A moment bootstrap for the Hubbard model on a two-dimensional net with 8-rings and two sites per cell at n = 1

Spin-½ electrons move on an infinite two-dimensional lattice with sites A and B in each cell. Each cell's bonds, with the far end's cell offset in brackets, are of two types:
  α: A–B
  β: A–A(0,1), B–B(1,1)
Each site has three bonds.

  H = −Σ_bonds t T_ij + Σ_sites (U/2) q_i²,

with T_ij = Σ_σ (c†_iσ c_jσ + h.c.) and q_i = n_i − 1. Here t = 1 and U = 8. There is n = 1 electron per site, and e is the ground-state energy per site. Which families of operators raise the lower bound on e most?

Bounds on e are rounded outwards (lower ones down, upper ones up). Gaps and percentages come from the rounded bounds.

For any operators O_a, the matrix ⟨O_a† O_b⟩ is positive semidefinite. The expectation values (moments) of a ground state averaged over the symmetries of H, particle–hole included, obey this. So the least energy of all symmetric moments that do, and that have the given density, is a lower bound, which a sum of squares certifies. Sites are named by position, so B10 is site B of cell (1,0). The equation of motion
  [c↑(A01), H] = −[c↑(A00) + c↑(B01) + c↑(A02)] + 8(n↓(A01) − ½) c↑(A01)
suggests which O to try.

Positive density matrices on single bonds, kept throughout, give e ≥ −1.6056. At that optimum the amplitudes g = ⟨c†_i↑ c_j↑⟩ around a site have Σg² = 3 × 0.416² ≈ 0.519, above Pauli's limit ⟨n↑⟩(1 − ⟨n↑⟩) = 0.500 × 0.500 ≈ 0.250. Operators are taken from windows: those of radius 0 to 3, counted in bonds, around the sites A00 A01 hold 2, 6, 14 and 30 sites. Taking as O every c_i and c†_i in the largest window gives −1.2711. That optimum has Σg² = 3 × 0.261² ≈ 0.204. The site is empty, spin up, spin down or doubly occupied with probabilities 0.0367, 0.4633, 0.4633 and 0.0367, for which Cauchy–Schwarz allows 0.4633(√0.0367 + √0.0367)² ≈ 0.068, so no state has these moments. Adding b_iσ = (2n_i,−σ − 1)c_iσ gives −0.6063. With windows of radius 0, 1, 2 and 3 this bound is −1.6056, −0.6458, −0.6147 and −0.6063.

Upper bounds come from trial states. Uncorrelated sites, filled at random so as to minimize just the on-site terms, have energy 0. A Hartree–Fock state in a doubled cell (local spins up to 0.46, hardly any net spin) gives e ≤ −0.3635. Separate strips holding 8/9 of the bonds, in matrix-product states of bond dimension 120, give e ≤ −0.3894. A gap is the distance from a lower bound to −0.3894, relative to the energy 0.3894 gained over the uncorrelated sites.

Each round now tries every remaining family and keeps the best. One-site operators fill the window of radius 3, and the others that of radius 2, which has 13 bonds. Here a pair i, j is a bond; a triple i, j, k is any three connected sites; l is two bonds from i; S is the spin. Adjoints and all spin components are included. The 4-site ρ is the density matrix of the sites A00 B00 A01 B01. A ground state also has ⟨[H, O]⟩ = 0, which is tried for number-conserving O of low degree whose equation needs no new moments. Trials above a size limit were skipped. Each entry is the rise of the rounded lower bound, in percent of the distance 0.2169 from −0.6063 to the upper bound, and 0 stands for anything under 0.05.
family | new moments at first | round 1 | round 2 | round 3 | round 4 | round 5 | round 6
{n_i, n_i², S_i, c†_i c_j} | 214 | 0 | 0 | 0 | 0 | 0 | 0
{c_i c_i, c_i c_j} | 71 | 0 | 0 | 0 | 0 | 0 | 0
q_i c_j | 111 | 12.9 | 0.3 | 0.2 | 0.3 | kept | kept
S_i c_j | 140 | 43.4 | kept | kept | kept | kept | kept
c†_i c_j c_j | 110 | 2.3 | 0.1 | 0.2 | 0.3 | 0.2 | 0.1
S_i S_j | 52 | 0 | 0 | 0 | 0 | 0 | 0
{c†_i b_j, b†_i b_j} | 295 | 0 | 0 | 0 | 0 | 0 | 0
S_i b_j | 140 | 30.3 | 10.3 | kept | kept | kept | kept
q_i b_j | 111 | 9.3 | 0.2 | 0.1 | 0.1 | 0.4 | kept
c†_i c_j c_k | 1060 | 6.8 | 2.5 | not tried | not tried | not tried | not tried
c†_i c_l | 139 | 0 | 0 | 0 | 0 | 0 | 0
S_i S_l | 104 | 0 | 0 | 0 | 0 | 0 | 0
4-site ρ | 264 | 0 | 0.6 | 1.0 | kept | kept | kept
⟨[H, O]⟩ = 0 | 0 | 0 | 0 | 0 | 0.1 | 0 | 0
Once S_i c_j is in, the gain from 4-site ρ grows from 0% to 0.6%. Most of what q_i c_j offered in round 1 is also supplied by S_i c_j.

In the ladder each row adds to those above it. The last columns are some uncertified means at one optimum. Sums and limits use their unrounded values.
added | moments | largest matrix | seconds for this solve alone | lower bound | gap | q_i² | T_ij on α | T_ij on β | S_i·S_j on α | S_i·S_j on β | Σg² | its Cauchy–Schwarz limit
bonds only | 13 | 4 | <0.1 | −1.6056 | 312% | 0.223 | 1.664 | 1.664 | −0.583 | −0.583 | 0.519 | 0.173
c_i | 33 | 30 | <0.1 | −1.2711 | 226% | 0.073 | 1.043 | 1.043 | −0.695 | −0.695 | 0.204 | 0.068
b_i | 74 | 60 | <0.1 | −0.6063 | 56% | 0.105 | 0.682 | 0.685 | −0.485 | −0.486 | 0.088 | 0.094
S_i c_j | 214 | 86 | 0.1 | −0.5122 | 32% | 0.111 | 0.629 | 0.640 | −0.329 | −0.332 | 0.076 | 0.098
S_i b_j | 441 | 112 | 0.5 | −0.4899 | 26% | 0.111 | 0.624 | 0.623 | −0.346 | −0.343 | 0.073 | 0.099
4-site ρ | 679 | 112 | 0.8 | −0.4877 | 25% | 0.111 | 0.625 | 0.620 | −0.345 | −0.340 | 0.072 | 0.099
q_i c_j | 866 | 138 | 1 | −0.4870 | 25% | 0.111 | 0.624 | 0.619 | −0.345 | −0.340 | 0.072 | 0.099
q_i b_j | 1094 | 164 | 2 | −0.4861 | 25% | 0.111 | 0.623 | 0.617 | −0.346 | −0.343 | 0.072 | 0.098
c†_i c_j c_j | 1367 | 190 | 3 | −0.4858 | 25% | 0.110 | 0.622 | 0.616 | −0.347 | −0.343 | 0.072 | 0.098
A spin with three neighbours has Σ_j S_i·S_j ≥ −1.25. In the row 'b_i', a site holds a spin with probability 0.895, which allows −1.119, yet the sum is −1.457. The later rows respect this to 0.01.

From the bound −0.4858 after round 6, leaving out c_i costs 0.1015; b_i costs 0.0903; S_i c_j costs 0.0229; S_i b_j costs 0.0164; 4-site ρ costs 0.0016; q_i c_j costs 0.0011; q_i b_j costs 0.0007; c†_i c_j c_j costs 0.0003.

The gap 0.0964 of the best bound splits among the terms of H by the difference of their uncertified means:
term | coefficient per site | mean in the bound | in the best trial state | part of the gap
q_i² | 4 | 0.1104 | 0.0851 | −0.101
T_ij on α bonds | −0.5 | 0.6220 | 0.6034 | 0.009
T_ij on β bonds | −1 | 0.6162 | 0.4283 | 0.188

Result: −0.4858 ≤ e ≤ −0.3894, a gap of 25%. The best mean-field energy found, −0.3635, is too high by 0.0259 to 0.1223.